Local energies for the Ising model in a tilted field on two triangles that share a side

The bonds ⟨ij⟩ are 1–2, 1–3, 2–3, 2–4, 3–4. With Pauli matrices, H = Σ J ZᵢZⱼ − Σ h Xᵢ − Σ b Zᵢ. Enclose the lowest eigenvalue E₀ for
  (a) J = 1; h = 4; b = 1
  (b) J = −1; h = 3; b = 1
  (c) J = −1; h = 4 on sites 1, 4 and 1 elsewhere; b = 1

Bounds are rounded outwards (lower ones down, upper ones up). Percentages come from the rounded numbers as printed.

(a) No off-diagonal element is positive, so by Perron–Frobenius some ground state is nonnegative and has every symmetry. Up to the site permutations (1 4) and (2 3), the amplitudes (with their weights) are ψ₁ on ↑↑↑↑ (1), ψ₂ on ↓↑↑↑ (2), ψ₃ on ↑↓↑↑ (2), ψ₄ on ↓↓↑↑ (4), ψ₅ on ↓↑↑↓ (1), ψ₆ on ↑↓↓↑ (1), ψ₇ on ↓↓↓↑ (2), ψ₈ on ↓↓↑↓ (2), ψ₉ on ↓↓↓↓ (1). The weight w counts the configurations that share an amplitude. H is symmetric for the squared norm Σ wψ², and ⟨H⟩ = Σ wψ(Hψ)/Σ wψ². On the amplitudes, H acts as
  (Hψ)₁ = ψ₁ − 8ψ₂ − 8ψ₃
  (Hψ)₂ = −4ψ₁ − ψ₂ − 8ψ₄ − 4ψ₅
  (Hψ)₃ = −4ψ₁ − 3ψ₃ − 8ψ₄ − 4ψ₆
  (Hψ)₄ = −4ψ₂ − 4ψ₃ − ψ₄ − 4ψ₇ − 4ψ₈
  (Hψ)₅ = −8ψ₂ − 3ψ₅ − 8ψ₈
  (Hψ)₆ = −8ψ₃ − 3ψ₆ − 8ψ₇
  (Hψ)₇ = −8ψ₄ − 4ψ₆ + 3ψ₇ − 4ψ₉
  (Hψ)₈ = −8ψ₄ − 4ψ₅ + ψ₈ − 4ψ₉
  (Hψ)₉ = −8ψ₇ − 8ψ₈ + 9ψ₉
The row sums are −15, −17, −19, −17, −19, −19, −13, −15, −7, so E₀ ≥ −19 (Gershgorin).

For any positive ψ, the lowest level is a weighted average of the entry-by-entry ratios Hψ/ψ, as the overlap of ψ with that nonnegative ground state shows. So the least ratio is a lower bound (Barta), while ⟨H⟩ is an upper bound. ψ = (5, 5, 6, 5, 5, 6, 4, 4, 3) gives Hψ = (−83, −85, −102, −81, −87, −98, −64, −68, −37), with ratios of about −16.6, −17, −17, −16.2, −17.4, −16.33, −16, −17, −12.33. The least gives E₀ ≥ −87/5 = −17.4, and ⟨H⟩ = (−415 − 850 − 1224 − 1620 − 435 − 588 − 512 − 544 − 111)/(25 + 50 + 72 + 100 + 25 + 36 + 32 + 32 + 9) = −6299/381 ≤ −16.5328.

ψ = (13, 13, 15, 12, 14, 14, 9, 10, 6) gives Hψ = (−211, −217, −249, −200, −226, −234, −149, −166, −98), with ratios of about −16.23, −16.69, −16.6, −16.67, −16.14, −16.71, −16.56, −16.6, −16.33. The least gives E₀ ≥ −117/7 ≥ −16.7143, and ⟨H⟩ = (−2743 − 5642 − 7470 − 9600 − 3164 − 3276 − 2682 − 3320 − 588)/(169 + 338 + 450 + 576 + 196 + 196 + 162 + 200 + 36) ≤ −16.5669.

Hence −16.7143 ≤ E₀ ≤ −16.5669, a gap of 1.1% of the trial energy's depth below the best unsymmetrized configuration (at −3). Numerically (uncertified) E₀ ≈ −16.5690, so the lower bound has 99% of the slack.

(b) Now
  (Hψ)₁ = −9ψ₁ − 6ψ₂ − 6ψ₃
  (Hψ)₂ = −3ψ₁ − 3ψ₂ − 6ψ₄ − 3ψ₅
  (Hψ)₃ = −3ψ₁ − ψ₃ − 6ψ₄ − 3ψ₆
  (Hψ)₄ = −3ψ₂ − 3ψ₃ + ψ₄ − 3ψ₇ − 3ψ₈
  (Hψ)₅ = −6ψ₂ + 3ψ₅ − 6ψ₈
  (Hψ)₆ = −6ψ₃ + 3ψ₆ − 6ψ₇
  (Hψ)₇ = −6ψ₄ − 3ψ₆ + ψ₇ − 3ψ₉
  (Hψ)₈ = −6ψ₄ − 3ψ₅ + 3ψ₈ − 3ψ₉
  (Hψ)₉ = −6ψ₇ − 6ψ₈ − ψ₉
The row sums are −21, −15, −13, −11, −9, −9, −11, −9, −13, so E₀ ≥ −21.

ψ = (6, 3, 3, 2, 2, 2, 2, 2, 2) gives Hψ = (−90, −45, −39, −28, −24, −24, −22, −18, −26), with ratios −15, −15, −13, −14, −12, −12, −11, −9, −13. The least gives E₀ ≥ −15, and ⟨H⟩ = (−540 − 270 − 234 − 224 − 48 − 48 − 88 − 72 − 52)/(36 + 18 + 18 + 16 + 4 + 4 + 8 + 8 + 4) = −394/29 ≤ −13.5862.

ψ = (19, 9, 8, 5, 5, 5, 4, 4, 4) gives Hψ = (−273, −129, −110, −70, −63, −57, −53, −45, −52), with ratios of about −14.37, −14.33, −13.75, −14, −12.6, −11.4, −13.25, −11.25, −13. The least gives E₀ ≥ −273/19 ≥ −14.3685, and ⟨H⟩ = (−5187 − 2322 − 1760 − 1400 − 315 − 285 − 424 − 360 − 208)/(361 + 162 + 128 + 100 + 25 + 25 + 32 + 32 + 16) ≤ −13.9171.

Hence −14.3685 ≤ E₀ ≤ −13.9171, a gap of 9.2% of the trial energy's depth below the best unsymmetrized configuration (at −9). Numerically E₀ ≈ −13.9930, so the lower bound has 83% of the slack.

(c) Now
  (Hψ)₁ = −9ψ₁ − 8ψ₂ − 2ψ₃
  (Hψ)₂ = −4ψ₁ − 3ψ₂ − 2ψ₄ − 4ψ₅
  (Hψ)₃ = −ψ₁ − ψ₃ − 8ψ₄ − ψ₆
  (Hψ)₄ = −ψ₂ − 4ψ₃ + ψ₄ − ψ₇ − 4ψ₈
  (Hψ)₅ = −8ψ₂ + 3ψ₅ − 2ψ₈
  (Hψ)₆ = −2ψ₃ + 3ψ₆ − 8ψ₇
  (Hψ)₇ = −2ψ₄ − 4ψ₆ + ψ₇ − 4ψ₉
  (Hψ)₈ = −8ψ₄ − ψ₅ + 3ψ₈ − ψ₉
  (Hψ)₉ = −8ψ₇ − 2ψ₈ − ψ₉
The row sums are −19, −13, −11, −9, −7, −7, −9, −7, −11, so E₀ ≥ −19.

ψ = (5, 3, 2, 2, 2, 1, 1, 2, 1) gives Hψ = (−73, −41, −24, −18, −22, −9, −11, −13, −13), with ratios of about −14.6, −13.67, −12, −9, −11, −9, −11, −6.5, −13. The least gives E₀ ≥ −73/5 = −14.6, and ⟨H⟩ = (−365 − 246 − 96 − 144 − 44 − 9 − 22 − 52 − 13)/(25 + 18 + 8 + 16 + 4 + 1 + 2 + 8 + 1) = −991/83 ≤ −11.9397.

ψ = (19, 10, 4, 3, 6, 1, 1, 2, 1) gives Hψ = (−259, −136, −48, −32, −66, −13, −13, −25, −13), with ratios of about −13.63, −13.6, −12, −10.67, −11, −13, −13, −12.5, −13. The least gives E₀ ≥ −259/19 ≥ −13.6316, and ⟨H⟩ = (−4921 − 2720 − 384 − 384 − 396 − 13 − 26 − 100 − 13)/(361 + 200 + 32 + 36 + 36 + 1 + 2 + 8 + 1) = −8957/677 ≤ −13.2304.

Hence −13.6316 ≤ E₀ ≤ −13.2304, a gap of 9.5% of the trial energy's depth below the best unsymmetrized configuration (at −9). Numerically E₀ ≈ −13.3299, so the lower bound has 75% of the slack.